Ten spin-polarized electrons on Haldane's sphere at 2l = 15 with V₁ repulsion

N = 10 spin-polarized electrons share the 16 orbitals of one Landau level on a sphere, a finite shell with l = 15/2. That is the value 2l = (3/2) N of the conjugate Laughlin ν = 2/3 state. With n_m the number of pairs of angular momentum 2l − m (m odd), and Haldane's pseudopotentials V_m as coefficients,
H = n₁.
Bound the ground-state energy E.

After allowing for any numerical error, bounds are rounded outwards (lower ones down, upper ones up), and the certificate's constant down. Gaps come from the printed numbers.

The 8 numbers n_m ≥ 0 sum to 45. Spread evenly over the pair states they give 10.8750, the mean energy of all 8,008 states. The occupations 0111110000111110 of the L_z orbitals give E ≤ 8.7133. An unrestricted determinant (50 ms) gives E ≤ 8.3353. The best vector in 338 occupation states (20 ms) gives E ≤ 7.2501. Gaps to the best upper bound are given as shares of the 3.6249 gained below that mean.

Minimizing ⟨H⟩ over mean n_m, under conditions that every state obeys, bounds E from below. The rank-k density multipole has the square G_k = 10 + 2 Σ R_k(m) n_m ≥ 0, where the 6j symbol in R_k(m) = 16(−1)^m{15/2 15/2 15−m; 15/2 15/2 k} makes it a polynomial in x = (15 − m)(16 − m)/127.5 − 1: R₁ = x, R₂ = (255 x² + 2 x − 85)/168. The six holes form h_m = n_m − (1/4) w_m ≥ 0 pairs in a channel of w_m states, so n₁ ≥ 29/4, n₃ ≥ 25/4, n₅ ≥ 21/4 and so on.
The G_k with k ≤ 2 leave the bound at the trivial 0.
With G₁, …, G₃ alone, the minimum 4.1282 has n₁ ≈ 4.12829, n₃ ≈ 22.56, n₉ ≈ 15.81 and n₁₁ ≈ 2.50, where R₃ ≈ −0.282, −0.334, 0.268, −0.221 and G₁ = G₂ = G₃ = 0. Dually, with rounded multipliers, every V_m ≥ 0.3620 + 0.9749 R₁ + 0.9973 R₂ + 0.4604 R₃, and Σ R_k n_m ≥ −5, so E ≥ 45·0.3620 − 5·2.4326 ≥ 4.1270.
With G₁, …, G₄ alone, the minimum 4.2088 has n₁ ≈ 4.2088, n₃ ≈ 22.33, n₇ ≈ 0.0200, n₉ ≈ 17.40 and n₁₅ ≈ 1.04, where R₄ ≈ −0.470, 0.162, −0.156, −0.441, 1.000 and G₁ = G₂ = G₃ = G₄ = 0. Dually, again with rounded multipliers, every V_m ≥ 0.4390 + 1.0801 R₁ + 1.1283 R₂ + 0.6943 R₃ + 0.2070 R₄, so E ≥ 45·0.4390 − 5·3.1097 ≥ 4.2065.
With G₁, …, G₈ alone, the minimum 4.9451 has n₁ ≈ 4.9451, n₃ ≈ 19.07, n₅ ≈ 4.05, n₇ ≈ 2.04, n₉ ≈ 8.91 and n₁₁ ≈ 5.98, where R₈ ≈ −0.075, −0.372, 0.304, −0.324, 0.317, −0.156 and G₁ = G₂ = G₃ = G₇ = G₈ = 0.
With G₁, …, G₁₀ alone, the minimum 5.4881 has n₁ ≈ 5.4881, n₃ ≈ 17.05, n₅ ≈ 5.50, n₇ ≈ 4.42, n₉ ≈ 6.93, n₁₁ ≈ 2.97, n₁₃ ≈ 2.34 and n₁₅ ≈ 0.302, where R₁₀ ≈ −0.008, −0.157, −0.330, 0.304, −0.288, 0.338, −0.479, 1.000 and G₁ = G₂ = G₃ = G₇ = G₈ = G₉ = G₁₀ = 0.
Each row gives the bound, and the multipole that its minimum violates most, both from unrounded n_m.
conditions | E ≥ | gap | worst multipole | time
G_k, k ≤ 2 | 0.0000 | 200% | G₉ = −27 | <1 ms
G_k, k ≤ 3 | 4.1282 | 86% | G₇ = −9.7 | <1 ms
G_k, k ≤ 4 | 4.2088 | 84% | G₇ = −15 | <1 ms
G_k, k ≤ 5 | 4.2088 | 84% | G₇ = −15 | <1 ms
G_k, k ≤ 6 | 4.2088 | 84% | G₇ = −15 | <1 ms
G_k, k ≤ 8 | 4.9451 | 64% | G₉ = −3.5 | <1 ms
G_k, k ≤ 10 | 5.4881 | 49% | all ≥ 0 | 1 ms
all G_k, holes | 7.2500 | 0.0028% | all ≥ 0 | 3 ms

A rounded certificate for the full linear program subtracts
h₁
from H, leaving the constant 7.250000 and pair energies ≥ 0.000000. So E ≥ 0 + 7.250000 ≥ 7.2500.

In all, 7.2500 ≤ E ≤ 7.2501.

The mean n_m at each optimum, and the structure factor from all the unrounded n_m (uncertified):
m | x | spread evenly | linear program | best trial
1 | 0.65 | 10.88 | 7.25 | 7.25
3 | 0.22 | 9.38 | 13.29 | 12.39
5 | −0.14 | 7.88 | 5.31 | 8.27
7 | −0.44 | 6.38 | 10.11 | 6.11
9 | −0.67 | 4.88 | 3.25 | 5.04
11 | −0.84 | 3.38 | 2.25 | 3.54
13 | −0.95 | 1.88 | 1.69 | 1.99
15 | −1.00 | 0.38 | 1.85 | 0.40
G_k/10 for k = 1, …, 12, linear program: 0, 0.12, 0.28, 1.02, 0.46, 1.48, 0.02, 0, 0, 1.01, 0.12, 0.42.
Best trial: 0.00, 0.07, 0.37, 0.87, 0.95, 0.66, 0.39, 0.28, 0.23, 0.26, 0.35, 0.40.

With the same H and other fluxes:
2l | E ≥ | E ≤
13 | 10.7142 | 10.7143
14 | 9.0000 | 9.0001
15 | 7.2500 | 7.2501
16 | 5.4705 | 6.4598
The cusp E(14) + E(16) − 2E(15) lies between −0.0297 and 0.9599, which leaves its sign open.